Three electrons in a double well, in one dimension

Three electrons (ħ = m = 1) move in the continuum on the whole line, in the potential v(x) = −4 exp(−(x + 1)²/0.5625) − 4 exp(−(x − 1)²/0.5625). They have the softened Coulomb repulsion w(r) = 1/√(r² + 1). E is the lowest doublet.

Bounds, including those on v and orbital energies, are rounded outwards (lower ones down, upper ones up). Gaps come from the printed numbers.

Cutting the line at ±6 with Neumann conditions can only lower E, and v ≥ −0.001 outside. With one, two or three electrons out there, their repulsion dropped and the rest bounded as below, the energy is at least −4.696 − 0.001 = −4.697, −2.669 − 2 × 0.001 = −2.671 or −3 × 0.001 = −0.003. So a lower bound for |x| < 6 holds on the whole line, up to −4.697.

Inside the cuts, orbitals 1 to 6 have energies of at least −2.669, −2.311, −0.456, 0.020, 0.081, 0.282. Dropping w gives E ≥ −2 × 2.669 − 2.311 = −7.649.

A preliminary trial state gives E ≤ −5.82. Bazley's inequality w ≥ P[P(w + c)⁻¹P]⁻¹P − c holds for any projection P and shift c > 0. If P keeps the orbital products with energy under the cutoff −5.82 + 3c, all others stay at or above −5.82, and a finite matrix gives the bound. Projected singly, the pairs in the orbitals (1,1,2), even or odd under exchange, would trade means for harmonic means:
pair | number | ⟨w⟩ | 1/⟨1/(w + 0.1)⟩ − 0.1
(1,1) even | 1 | 0.698 | 0.630
(1,2) odd | 1.5 | 0.673 − 0.194 ≈ 0.479 | 0.454
(1,2) even | 0.5 | 0.673 + 0.194 ≈ 0.867 | 0.842
First order is about −7.649 + 0.698 + 1.5 × 0.479 + 0.5 × 0.867 ≈ −5.799. The cutoff −5.52 keeps three doublets and gives −5.863. The best trial state's main configurations in the first eight orbitals have these uncertified weights.
orbitals | energy | in that matrix's lowest state | in the best trial state (hard-wall orbitals)
(1,1,2) | −2 × 2.669 − 2.311 = −7.649 | 1.0000 | 0.9899
(1,2,3) | −2.669 − 2.311 − 0.456 = −5.436 | left out | 0.0074
(1,1,4) | −2 × 2.669 + 0.020 = −5.318 | left out | 0.0014
(1,1,6) | −2 × 2.669 + 0.282 = −5.056 | left out | 0.0006
all others | – | under 0.0005 | 0.0007

Rayleigh–Ritz with walls at ±6 gives upper bounds, and gaps are relative to w's effect, 1.83.
c | cutoff | Neumann states | lower | upper | gap | time
0.1 | −5.52 | 3 | −5.863 | −5.797 | 3.6% | 30 ms
0.3 | −4.92 | 11 | −5.836 | −5.818 | 0.98% | 30 ms
1 | −2.82 | 41 | −5.8256 | −5.8220 | 0.20% | 40 ms
2 | 0.18 | 186 | −5.82342 | −5.82283 | 0.032% | 60 ms
3 | 3.18 | 469 | −5.82306 | −5.82292 | 0.0077% | 0.12 s
5 | 9.18 | 1261 | −5.822973 | −5.822955 | 0.00098% | 0.85 s
So −5.822973 ≤ E ≤ −5.822955. Removing electrons in turn (the least spin is lowest, by Lieb–Mattis) leaves two electrons in [−4.69598, −4.69597], costing 1.126975 to 1.127003, then one electron in [−2.66849, −2.66848], costing 2.02748 to 2.02750.

Other repulsions give:
w | E
0.1/√(r² + 1) | [−7.46301, −7.46299]
0.25/√(r² + 1) | [−7.18687, −7.18684]
0.5/√(r² + 1) | [−6.72918, −6.72912]
1.5/√(r² + 1) | [−4.92902, −4.92882]